The total spin of the ground state of a Heisenberg magnet on a graph of five sites and five bonds

Site i has spin sᵢ and spin vector Sᵢ (ħ = 1). How large can the total spin of a ground state be, and how much does a larger spin cost?
  (a) H = S₁·S₂ + S₁·S₃ + S₂·S₃ + S₃·S₄ + S₄·S₅, with spin 1 on sites 1 and 2; 1/2 on sites 3, 4 and 5
  (b) H = 5S₁·S₂ + 5S₁·S₃ + 5S₂·S₃ + 5S₃·S₄ + 4S₄·S₅, with all spins 3/2
  (c) H = 2S₁·S₂ + S₁·S₃ + S₂·S₃ + 2S₃·S₄ + S₄·S₅, with spin 1 on sites 1, 2, 3 and 4; 1/2 on site 5

Bounds are rounded outwards (lower ones down, upper ones up). Percentages come from the rounded numbers as printed.

(a) First take the state with
  S₄ and S₃ + S₅ (spin 1) coupled to spin 1/2 up, with scalar product −1 and ⟨S₃ᶻ⟩ = ⟨S₅ᶻ⟩ = 1/3, ⟨S₄ᶻ⟩ = −1/6
  the singlet S₁·S₂ = −2
In a group of sites at its largest spin p, Sᵢ acts as sᵢ/p times the group's spin, and an inner bond gives sᵢsⱼ. The moments follow from a rule: if spins p and q are coupled to total spin S with Sᶻ = S, the first has the mean z component [S(S+1) + p(p+1) − q(q+1)]/(2S + 2). A bond between separate factors of the state gives ⟨Sᵢᶻ⟩⟨Sⱼᶻ⟩. This gives ⟨H⟩ = −2 − 1/2 − 1/2 = −3.

If the spins of two groups of sites add up to p ≥ q, the scalar product of their spin vectors is at least −q(p + 1). Over all pairs of a group with total spin S, Σ Sᵢ·Sⱼ = [S(S+1) − Σ sᵢ(sᵢ+1)]/2. Two groups of sites whose spins add up to p and q have, at total spin S, a scalar product of at least [S(S+1) − p(p+1) − q(q+1)]/2. When a block's field μ equals one of its allowed values of S, S(S+1)/2 − μS is least there. A multiplet of spin 3/2 or more has a member with Σᵢ Sᵢᶻ ≥ 3/2. On it, write H as the sum of the left sides in
  S₃·S₄ ≥ −(1/2)·(3/2) = −3/4
  S₄·S₅ − (S₄ + S₅)ᶻ ≥ (2 − 2·(3/4))/2 − 1 = −3/4
  (1/3)[S₁·S₂ + S₁·S₃ + S₂·S₃] ≥ (1/3)(3/4 − 2·2 − 3/4)/2 = −2/3
  (2/3)[S₁·S₂ + S₁·S₃ + S₂·S₃ − (3/2)(S₁ + S₂ + S₃)ᶻ] ≥ (2/3)[(15/4 − 2·2 − 3/4)/2 − 9/4] = −11/6
  Σᵢ Sᵢᶻ ≥ 3/2
The shared terms add up: −1 + 1 = 0 for S₄ᶻ, S₅ᶻ; 1/3 + 2/3 = 1 for S₁·S₂, S₁·S₃, S₂·S₃; −(2/3)·(3/2) + 1 = 0 for S₁ᶻ, S₂ᶻ, S₃ᶻ. So its energy is at least −5/2 = −2.5.

Every ground state therefore has spin 1/2, and reaching spin 3/2 costs at least −5/2 + 3 = 1/2 = 0.5. Numerically (uncertified) the two energies are −3.000 and −2.085, so that is 55% of the true cost.

(b) First take the state with
  S₃ + S₅ (spin 3) and S₄ coupled to spin 3/2 up, with scalar product −6 and ⟨S₃ᶻ⟩ = ⟨S₅ᶻ⟩ = 6/5, ⟨S₄ᶻ⟩ = −9/10
  the singlet S₁·S₂ = −15/4
This gives ⟨H⟩ = 5·(−15/4) + 5·(−3) + 4·(−3) = −183/4 = −45.75.

A multiplet of spin 7/2 or more has a member with Σᵢ Sᵢᶻ ≥ 7/2. On it, write H as the sum of the left sides in
  5S₃·S₄ ≥ −5·(3/2)·(5/2) = −75/4
  4[S₄·S₅ − 2(S₄ + S₅)ᶻ] ≥ 4[(6 − 2·(15/4))/2 − 4] = −19
  (9/2)[S₁·S₂ + S₁·S₃ + S₂·S₃ − (3/2)(S₁ + S₂ + S₃)ᶻ] ≥ (9/2)[(15/4 − 3·(15/4))/2 − 9/4] = −27
  (1/2)[S₁·S₂ + S₁·S₃ + S₂·S₃ − (5/2)(S₁ + S₂ + S₃)ᶻ] ≥ (1/2)[(35/4 − 3·(15/4))/2 − 25/4] = −15/4
  8Σᵢ Sᵢᶻ ≥ 28
Here −4·2 + 8 = 0 for S₄ᶻ, S₅ᶻ; 9/2 + 1/2 = 5 for S₁·S₂, S₁·S₃, S₂·S₃; −(9/2)·(3/2) − (1/2)·(5/2) + 8 = 0 for S₁ᶻ, S₂ᶻ, S₃ᶻ. So its energy is at least −81/2 = −40.5.

Every ground state therefore has spin at most 5/2, and reaching spin 7/2 costs at least −81/2 + 183/4 = 21/4 = 5.25. Numerically the two energies are −51.626 and −32.759, so that is 28% of the true cost.

(c) First take the state with
  S₃ + S₅ (spin 3/2) and S₄ coupled to spin 1/2 up, with scalar product −5/2 and ⟨S₃ᶻ⟩ = 5/9, ⟨S₄ᶻ⟩ = −1/3, ⟨S₅ᶻ⟩ = 5/18
  the singlet S₁·S₂ = −2
This gives ⟨H⟩ = 2·(−2) + 2·(−5/3) − 5/6 = −49/6 ≤ −8.1666.

A multiplet of spin 3/2 or more has a member with Σᵢ Sᵢᶻ ≥ 3/2. On it, write H as the sum of the left sides in
  (1/2)(−S₅ᶻ) ≥ −1/4
  S₁·S₂ − (S₁ + S₂)ᶻ ≥ (2 − 2·2)/2 − 1 = −2
  (7/6)S₃·S₄ ≥ −(7/6)·1·2 = −7/3
  (1/2)[S₃·S₄ − (S₃ + S₄)ᶻ] ≥ (1/2)[(2 − 2·2)/2 − 1] = −1
  (2/3)[S₄·S₅ − (3/2)(S₄ + S₅)ᶻ] ≥ (2/3)[(15/4 − 2 − 3/4)/2 − 9/4] = −7/6
  (1/3)[S₄·(S₃ + S₅) − (3/2)(S₃ + S₄ + S₅)ᶻ] ≥ (1/3)[(15/4 − 2 − 15/4)/2 − 9/4] = −13/12
  S₁·S₂ + S₁·S₃ + S₂·S₃ − (S₁ + S₂ + S₃)ᶻ ≥ (2 − 3·2)/2 − 1 = −3
  2Σᵢ Sᵢᶻ ≥ 3
Here −1/2 − (2/3)·(3/2) − (1/3)·(3/2) + 2 = 0 for S₅ᶻ, S₄ᶻ; 1 + 1 = 2 for S₁·S₂; −1 − 1 + 2 = 0 for S₁ᶻ, S₂ᶻ; 7/6 + 1/2 + 1/3 = 2 for S₃·S₄; −1/2 − (1/3)·(3/2) − 1 + 2 = 0 for S₃ᶻ; 2/3 + 1/3 = 1 for S₄·S₅. So its energy is at least −47/6 ≥ −7.8334.

Every ground state therefore has spin 1/2, and reaching spin 3/2 costs at least −47/6 + 49/6 = 1/3 ≥ 0.3333. Numerically the two energies are −8.281 and −6.500, so that is 19% of the true cost.